Casimir bounds for a Heisenberg magnet in a field on a star with five arms

Site i has spin sᵢ and spin vector Sᵢ (ħ = 1). Enclose the lowest eigenvalue E₀ of
  (a) H = S₁·S₂ + S₁·S₃ + S₁·S₄ + S₁·S₅ + S₁·S₆ − (3/2)Σᵢ Sᵢᶻ, with all spins 1/2
  (b) H = S₁·S₂ + 4S₁·S₃ + 4S₁·S₄ + S₁·S₅ + S₁·S₆ − 4Σᵢ Sᵢᶻ, with all spins 1

(a) Giving each term its own lowest eigenvalue, E₀ ≥ −33/4. Larger blocks can do better, and the addition of angular momenta solves some of them.

If the spins of two groups of sites add up to p ≥ q, the scalar product of their spin vectors is at least −q(p + 1). Two groups of sites whose spins add up to p and q have, at total spin S, a scalar product of at least [S(S+1) − p(p+1) − q(q+1)]/2. When a block's field μ equals one of its allowed values of S, S(S+1)/2 − μS is least there. Allowing single bonds to take shares of the field, write H as the sum of the left sides in
  (3/2)(−S₂ᶻ) ≥ −3/4
  (1/2)(−S₃ᶻ) ≥ −1/4
  −S₄ᶻ ≥ −1/2
  (3/2)(−S₅ᶻ) ≥ −3/4
  (3/2)(−S₆ᶻ) ≥ −3/4
  S₁·S₂ ≥ −(1/2)·(3/2) = −3/4
  S₁·S₃ − (S₁ + S₃)ᶻ ≥ (2 − 2·(3/4))/2 − 1 = −3/4
  (1/2)S₁·S₄ ≥ −(1/2)·(1/2)·(3/2) = −3/8
  (1/2)[S₁·S₄ − (S₁ + S₄)ᶻ] ≥ (1/2)[(2 − 2·(3/4))/2 − 1] = −3/8
  S₁·S₅ ≥ −3/4
  S₁·S₆ ≥ −3/4
The shared terms add up: −1/2 − 1 = −3/2 for S₃ᶻ; −1 − 1/2 = −3/2 for S₄ᶻ, S₁ᶻ; 1/2 + 1/2 = 1 for S₁·S₄. So E₀ ≥ −27/4 = −6.75.

Allowing stars (a site with some of its neighbours), write H as the sum of the left sides in
  (1/2)S₁·(S₂ + S₃ + S₄ + S₅ + S₆) ≥ −(1/2)·(1/2)·(7/2) = −7/8
  (1/2)[S₁·(S₂ + S₃ + S₄ + S₅ + S₆) − 3(S₁ + S₂ + S₃ + S₄ + S₅ + S₆)ᶻ] ≥ (1/2)[(12 − 3/4 − 35/4)/2 − 9] = −31/8
Here 1/2 + 1/2 = 1 for S₁·S₂, S₁·S₃, S₁·S₄, S₁·S₅, S₁·S₆; −(1/2)·3 = −3/2 for S₁ᶻ, S₂ᶻ, S₃ᶻ, S₄ᶻ, S₅ᶻ, S₆ᶻ. So E₀ ≥ −19/4 = −4.75.

For an upper bound, take the state with
  S₂ + S₃ + S₄ + S₅ + S₆ (spin 5/2) and S₁ coupled to spin 2 up, with scalar product −7/4 and ⟨S₁ᶻ⟩ = −1/3, ⟨S₂ᶻ⟩ = ⟨S₃ᶻ⟩ = ⟨S₄ᶻ⟩ = ⟨S₅ᶻ⟩ = ⟨S₆ᶻ⟩ = 7/15
In a group of sites at its largest spin p, Sᵢ acts as sᵢ/p times the group's spin, and an inner bond gives sᵢsⱼ. The moments follow from a rule: if spins p and q are coupled to total spin S with Sᶻ = S, the first has the mean z component [S(S+1) + p(p+1) − q(q+1)]/(2S + 2). This gives ⟨H⟩ = −7/20 − 7/20 − 7/20 − 7/20 − 7/20 − (3/2)·2 = −19/4 = −4.75. The bounds meet, so E₀ = −19/4 = −4.75.

(b) Term by term, E₀ ≥ −46.

Allowing single bonds to take shares of the field, write H as the sum of the left sides in
  3(−S₂ᶻ) ≥ −3
  2(−S₃ᶻ) ≥ −2
  4(−S₄ᶻ) ≥ −4
  3(−S₅ᶻ) ≥ −3
  4(−S₆ᶻ) ≥ −4
  S₁·S₂ − (S₁ + S₂)ᶻ ≥ (2 − 2·2)/2 − 1 = −2
  2S₁·S₃ ≥ −2·1·2 = −4
  2[S₁·S₃ − (S₁ + S₃)ᶻ] ≥ 2[(2 − 2·2)/2 − 1] = −4
  4S₁·S₄ ≥ −4·1·2 = −8
  S₁·S₅ − (S₁ + S₅)ᶻ ≥ −2
  S₁·S₆ ≥ −1·2 = −2
Here −3 − 1 = −4 for S₂ᶻ, S₅ᶻ; −2 − 2 = −4 for S₃ᶻ; −1 − 2 − 1 = −4 for S₁ᶻ; 2 + 2 = 4 for S₁·S₃. So E₀ ≥ −38.

Allowing stars, write H as the sum of the left sides in
  3S₁·(S₃ + S₄) ≥ −3·1·3 = −9
  (1/5)S₁·(S₂ + S₃ + S₄ + S₅ + S₆) ≥ −(1/5)·1·6 = −6/5
  (4/5)[S₁·(S₂ + S₃ + S₄ + S₅ + S₆) − 5(S₁ + S₂ + S₃ + S₄ + S₅ + S₆)ᶻ] ≥ (4/5)[(30 − 2 − 30)/2 − 25] = −104/5
Here 3 + 1/5 + 4/5 = 4 for S₁·S₃, S₁·S₄; 1/5 + 4/5 = 1 for S₁·S₂, S₁·S₅, S₁·S₆; −(4/5)·5 = −4 for S₁ᶻ, S₂ᶻ, S₃ᶻ, S₄ᶻ, S₅ᶻ, S₆ᶻ. So E₀ ≥ −31.

For an upper bound, take the state with
  S₃ + S₄ (spin 2) and S₁ coupled to spin 1 up, with scalar product −3 and ⟨S₁ᶻ⟩ = −1/2, ⟨S₃ᶻ⟩ = ⟨S₄ᶻ⟩ = 3/4
  S₂ᶻ = S₅ᶻ = S₆ᶻ = 1
A bond between separate factors of the state gives ⟨Sᵢᶻ⟩⟨Sⱼᶻ⟩. This gives ⟨H⟩ = −1/2 + 4·(−3/2) + 4·(−3/2) − 1/2 − 1/2 − 4·4 = −59/2 = −29.5.

Hence −31 ≤ E₀ ≤ −29.5, a gap of 5.1% of the trial energy's depth below the spectrum's mean (at 0). Numerically (uncertified) E₀ ≈ −30.1678, so the lower bound has 55% of the slack.